Bounding H² instead of H: six Pauli strings on five qubits

Each site has a spin ½ with Pauli matrices X, Y, Z, and a string is a product of these. Enclose the lowest eigenvalue E₀ of
  (a) H = X₂ + Y₁X₄ − Z₁Z₅ + 2X₂Z₃ + 2Z₂Z₅ − 2X₃Y₄
  (b) H = −2X₂ − 4Y₁X₄ − Z₁Z₅ + 2X₂Z₃ − 2Z₂Z₅ + 4X₃Y₄
  (c) H = −2X₂ − 3Y₁X₄ + Z₁Z₅ − 4X₂Z₃ + 2Z₂Z₅ + 4X₃Y₄

Bounds are rounded outwards (lower ones down, upper ones up). Percentages come from the rounded numbers as printed.

(a) A sum Σ aP of mutually anticommuting strings squares to Σ a², so it is at least −√(Σ a²). Splitting the terms into such groups,
  X₂ + 2Z₂Z₅ ≥ −√(1 + 4) = −√5
  2X₂Z₃ − 2X₃Y₄ ≥ −√(4 + 4) = −2√2
  Y₁X₄ − Z₁Z₅ ≥ −√(1 + 1) = −√2
and E₀ ≥ −3√2 − √5 ≥ −6.4788.

In H², only commuting pairs leave cross terms:
  2(X₂)(Y₁X₄) = 2Y₁X₂X₄
  2(X₂)(−Z₁Z₅) = −2Z₁X₂Z₅
  2(X₂)(2X₂Z₃) = 4Z₃
  2(X₂)(−2X₃Y₄) = −4X₂X₃Y₄
  2(Y₁X₄)(2X₂Z₃) = 4Y₁X₂Z₃X₄
  2(Y₁X₄)(2Z₂Z₅) = 4Y₁Z₂X₄Z₅
  2(−Z₁Z₅)(2X₂Z₃) = −4Z₁X₂Z₃Z₅
  2(−Z₁Z₅)(2Z₂Z₅) = −4Z₁Z₂
  2(−Z₁Z₅)(−2X₃Y₄) = 4Z₁X₃Y₄Z₅
  2(2Z₂Z₅)(−2X₃Y₄) = −8Z₂X₃Y₄Z₅
So H² = 15 + 2Y₁X₂X₄ − 2Z₁X₂Z₅ + 4Z₃ − 4X₂X₃Y₄ + 4Y₁X₂Z₃X₄ + 4Y₁Z₂X₄Z₅ − 4Z₁X₂Z₃Z₅ − 4Z₁Z₂ + 4Z₁X₃Y₄Z₅ − 8Z₂X₃Y₄Z₅.

Grouping again,
  −4Z₁Z₂ − 4X₂X₃Y₄ − 4Z₁X₂Z₃Z₅ ≤ √(16 + 16 + 16) = 4√3
  4Z₃ + 4Z₁X₃Y₄Z₅ ≤ √(16 + 16) = 4√2
  2Y₁X₂X₄ − 2Z₁X₂Z₅ ≤ √(4 + 4) = 2√2
  4Y₁X₂Z₃X₄ + 4Y₁Z₂X₄Z₅ − 8Z₂X₃Y₄Z₅ ≤ √(16 + 16 + 64) = 4√6
Thus H² ≤ 15 + 6√2 + 4√3 + 4√6 and E₀ ≥ −6.3413.

For an upper bound, take these blocks side by side (unnormalized, with Z = 1 on ↑):
  5|↑↑⟩ + 5i|↑↓⟩ + |↓↑⟩ − i|↓↓⟩ on sites 1 and 4, with ⟨Z₁⟩ = ⟨Y₄⟩ = 12/13, ⟨Y₁X₄⟩ = −5/13
  2|↑↑↑⟩ − 4|↓↑↑⟩ − 3|↓↓↑⟩ on sites 2, 3 and 5, with ⟨X₂⟩ = ⟨X₂Z₃⟩ = −16/29, ⟨X₃⟩ = 24/29, ⟨Z₅⟩ = 1, ⟨Z₂Z₅⟩ = −21/29
A term's mean is the product of its parts' means in the blocks. This gives ⟨H⟩ = −16/29 − 5/13 − 12/13 + 2·(−16/29) + 2·(−21/29) − 2·(24/29)·(12/13) = −2239/377 ≤ −5.9389.

Hence −6.3413 ≤ E₀ ≤ −5.9389, a gap of 6.8% of the trial energy's depth below the spectrum's mean (at 0). Numerically (uncertified) E₀ ≈ −5.9935, so the lower bound has 86% of the slack.

(b) Grouping the terms,
  2X₂Z₃ − 2Z₂Z₅ ≥ −√(4 + 4) = −2√2
  −4Y₁X₄ + 4X₃Y₄ ≥ −√(16 + 16) = −4√2
  −2X₂ − Z₁Z₅ ≥ −3 (term by term)
and E₀ ≥ −3 − 6√2 ≥ −11.4853.

The cross terms are
  2(−2X₂)(−4Y₁X₄) = 16Y₁X₂X₄
  2(−2X₂)(−Z₁Z₅) = 4Z₁X₂Z₅
  2(−2X₂)(2X₂Z₃) = −8Z₃
  2(−2X₂)(4X₃Y₄) = −16X₂X₃Y₄
  2(−4Y₁X₄)(2X₂Z₃) = −16Y₁X₂Z₃X₄
  2(−4Y₁X₄)(−2Z₂Z₅) = 16Y₁Z₂X₄Z₅
  2(−Z₁Z₅)(2X₂Z₃) = −4Z₁X₂Z₃Z₅
  2(−Z₁Z₅)(−2Z₂Z₅) = 4Z₁Z₂
  2(−Z₁Z₅)(4X₃Y₄) = −8Z₁X₃Y₄Z₅
  2(−2Z₂Z₅)(4X₃Y₄) = −16Z₂X₃Y₄Z₅
So H² = 45 + 16Y₁X₂X₄ + 4Z₁X₂Z₅ − 8Z₃ − 16X₂X₃Y₄ − 16Y₁X₂Z₃X₄ + 16Y₁Z₂X₄Z₅ − 4Z₁X₂Z₃Z₅ + 4Z₁Z₂ − 8Z₁X₃Y₄Z₅ − 16Z₂X₃Y₄Z₅.

Grouping again,
  4Z₁Z₂ + 4Z₁X₂Z₅ ≤ √(16 + 16) = 4√2
  −8Z₃ − 8Z₁X₃Y₄Z₅ ≤ √(64 + 64) = 8√2
  16Y₁X₂X₄ − 16X₂X₃Y₄ − 4Z₁X₂Z₃Z₅ ≤ √(256 + 256 + 16) = 4√33
  −16Y₁X₂Z₃X₄ + 16Y₁Z₂X₄Z₅ − 16Z₂X₃Y₄Z₅ ≤ √(256 + 256 + 256) = 16√3
Thus H² ≤ 45 + 12√2 + 16√3 + 4√33 and E₀ ≥ −10.6143.

For an upper bound, take these blocks side by side:
  |↑↑↓⟩ + 5i|↑↓↑⟩ + (2 + i)|↑↓↓⟩ − 3i|↓↑↑⟩ + (1 + i)|↓↑↓⟩ + (−2 + 3i)|↓↓↑⟩ − 7|↓↓↓⟩ on sites 1, 3 and 4, with ⟨Z₁⟩ = −21/52, ⟨Z₃⟩ = −10/13, ⟨Y₁X₄⟩ = 10/13, ⟨X₃Y₄⟩ = −31/52
  3|↑↓⟩ + 5|↓↓⟩ on sites 2 and 5, with ⟨X₂⟩ = 15/17, ⟨Z₅⟩ = −1, ⟨Z₂Z₅⟩ = 8/17
This gives ⟨H⟩ = −2·(15/17) − 4·(10/13) − (−21/52)·(−1) + 2·(15/17)·(−10/13) − 2·(8/17) + 4·(−31/52) = −8777/884 ≤ −9.9287.

Hence −10.6143 ≤ E₀ ≤ −9.9287, a gap of 6.9% of the trial energy's depth below the spectrum's mean (at 0). Numerically E₀ ≈ −10.0151, so the lower bound has 87% of the slack.

(c) Grouping the terms,
  −2X₂ + 2Z₂Z₅ ≥ −√(4 + 4) = −2√2
  −4X₂Z₃ + 4X₃Y₄ ≥ −√(16 + 16) = −4√2
  −3Y₁X₄ + Z₁Z₅ ≥ −√(9 + 1) = −√10
and E₀ ≥ −6√2 − √10 ≥ −11.6476.

The cross terms are
  2(−2X₂)(−3Y₁X₄) = 12Y₁X₂X₄
  2(−2X₂)(Z₁Z₅) = −4Z₁X₂Z₅
  2(−2X₂)(−4X₂Z₃) = 16Z₃
  2(−2X₂)(4X₃Y₄) = −16X₂X₃Y₄
  2(−3Y₁X₄)(−4X₂Z₃) = 24Y₁X₂Z₃X₄
  2(−3Y₁X₄)(2Z₂Z₅) = −12Y₁Z₂X₄Z₅
  2(Z₁Z₅)(−4X₂Z₃) = −8Z₁X₂Z₃Z₅
  2(Z₁Z₅)(2Z₂Z₅) = 4Z₁Z₂
  2(Z₁Z₅)(4X₃Y₄) = 8Z₁X₃Y₄Z₅
  2(2Z₂Z₅)(4X₃Y₄) = 16Z₂X₃Y₄Z₅
So H² = 50 + 12Y₁X₂X₄ − 4Z₁X₂Z₅ + 16Z₃ − 16X₂X₃Y₄ + 24Y₁X₂Z₃X₄ − 12Y₁Z₂X₄Z₅ − 8Z₁X₂Z₃Z₅ + 4Z₁Z₂ + 8Z₁X₃Y₄Z₅ + 16Z₂X₃Y₄Z₅.

Grouping again,
  4Z₁Z₂ − 4Z₁X₂Z₅ ≤ √(16 + 16) = 4√2
  16Z₃ + 8Z₁X₃Y₄Z₅ ≤ √(256 + 64) = 8√5
  12Y₁X₂X₄ − 16X₂X₃Y₄ − 8Z₁X₂Z₃Z₅ ≤ √(144 + 256 + 64) = 4√29
  24Y₁X₂Z₃X₄ − 12Y₁Z₂X₄Z₅ + 16Z₂X₃Y₄Z₅ ≤ √(576 + 144 + 256) = 4√61
Thus H² ≤ 50 + 4√2 + 8√5 + 4√29 + 4√61 and E₀ ≥ −11.2396.

For an upper bound, take these blocks side by side:
  −2i|↑↑⟩ + 3|↓↑⟩ on sites 1 and 5, with ⟨Y₁⟩ = 12/13, ⟨Z₅⟩ = 1, ⟨Z₁Z₅⟩ = −5/13
  4|↑↑↑⟩ + 4|↑↑↓⟩ + i|↑↓↑⟩ − i|↑↓↓⟩ + 6|↓↑↑⟩ + 6|↓↑↓⟩ + 2i|↓↓↑⟩ − 2i|↓↓↓⟩ on sites 2, 3 and 4, with ⟨X₂⟩ = 52/57, ⟨Z₂⟩ = −23/57, ⟨X₄⟩ = 47/57, ⟨X₂Z₃⟩ = 44/57, ⟨X₃Y₄⟩ = −32/57
This gives ⟨H⟩ = −2·(52/57) − 3·(12/13)·(47/57) − 5/13 − 4·(44/57) + 2·(−23/57) + 4·(−32/57) = −7879/741 ≤ −10.6329.

Hence −11.2396 ≤ E₀ ≤ −10.6329, a gap of 5.7% of the trial energy's depth below the spectrum's mean (at 0). Numerically E₀ ≈ −10.7021, so the lower bound has 89% of the slack.